A spin-3 Bose gas with collision energies 0, 4, 3, 3: bounds for all particle numbers

N bosons of spin f = 3 share one spatial mode, so each has 7 states. With n_F the number of pairs of total spin F = 0, 2, 4, 6,
H = 4 n₂ + 3 n₄ + 3 n₆.
Bound the ground-state energy E_N for every N, and the energy per pair e = lim 2E_N/N².

Bounds are rounded outwards (lower ones down, upper ones up).

The energy per pair is linear in the fractions x_F of pairs with each F, and any condensate bounds it from above. In one Zeeman state the x_F are squared Clebsch–Gordan coefficients, and the energies are about 3 for |3⟩, 3 for |2⟩, 3.286 for |1⟩ and 2.762 for |0⟩. The lowest has x = (1/7, 4/21, 18/77, 100/231). Among all superpositions of two Zeeman states, the following have the two lowest interior minima. The state √p |2⟩ + √(1 − p) |−2⟩ has 3 p² + 3 (1 − p)² + (30/7) p(1 − p), which is 18/7 ≤ 2.572 at p = 1/2. The state √p |1⟩ + √(1 − p) |−1⟩ has (23/7) p² + (23/7) (1 − p)² + (33/7) p(1 − p), which is 79/28 ≤ 2.822 at p = 1/2. A search over all 7 amplitudes finds nothing below the best of these, so e ≤ 2.572, with x ≈ (0.143, 0, 0.545, 0.312).

For k = 1, …, 6, the rank-k multipole's square, N + 2 Σ R_k(F) n_F with the 6j symbol R_k(F) = 7{3 3 F; 3 3 k}, isn't negative. So G_k = Σ R_k(F) x_F ≥ −1/(N − 1), which tends to 0. Minimizing over the x_F under such conditions bounds e from below. Start from e ≥ 0 at x₀ = 1, and each time impose the violated one that gains most.
1. G₃ = (−6 x₀ + x₂ + x₄ + x₆)/6 is −1 there. Imposing G₃ ≥ 0 gives e ≥ 2.571, at x₀ = 1/7 and x₄ = 6/7. In its place, G₅ (which was −1.0) would give 2.385 and G₁ (which was −1.0) would give 1.714.
2. G₁ = (−12 x₀ − 9 x₂ − 2 x₄ + 9 x₆)/12 is −2/7 there. Imposing G₁ ≥ 0 gains nothing, but moves the minimum to x₀ = 1/7, x₄ = 6/11 and x₆ = 24/77.
All 6 now hold. As Σ x_F = 1,
4 x₂ + 3 x₄ + 3 x₆ = 18/7 + (18/7) G₃ + x₂,
so for every N, (18/7) N(N − 1) − (18/7) N ≤ 2E_N ≤ (18/7) N(N − 1).

The two sides meet: e = 18/7, against a mean of 43/14 over all pair states. So the condensate √(1/2) |2⟩ + √(1/2) |−2⟩ is a global minimum, and any other also has G₃ = x₂ = 0. Unrounded, the best condensate has G₁ = 0, G₂ = 0, G₃ = 0, G₄ ≈ 0.42, G₅ = 0, G₆ ≈ 0.17.

At finite N, the bounds on E_N are:
N | ≥ (same certificate) | ≥ (linear program at this N) | ≤ (diagonalization) | ≤ (condensate)
8 | 61.7 | 61.7 | 64.0 | 72.0
9 | 81.0 | 81.0 | 84.9 | 92.6
12 | 154.2 | 154.2 | 158.7 | 169.8
16 | 288.0 | 288.0 | 294.4 | 308.6
24 | 678.8 | 678.8 | 689.2 | 709.8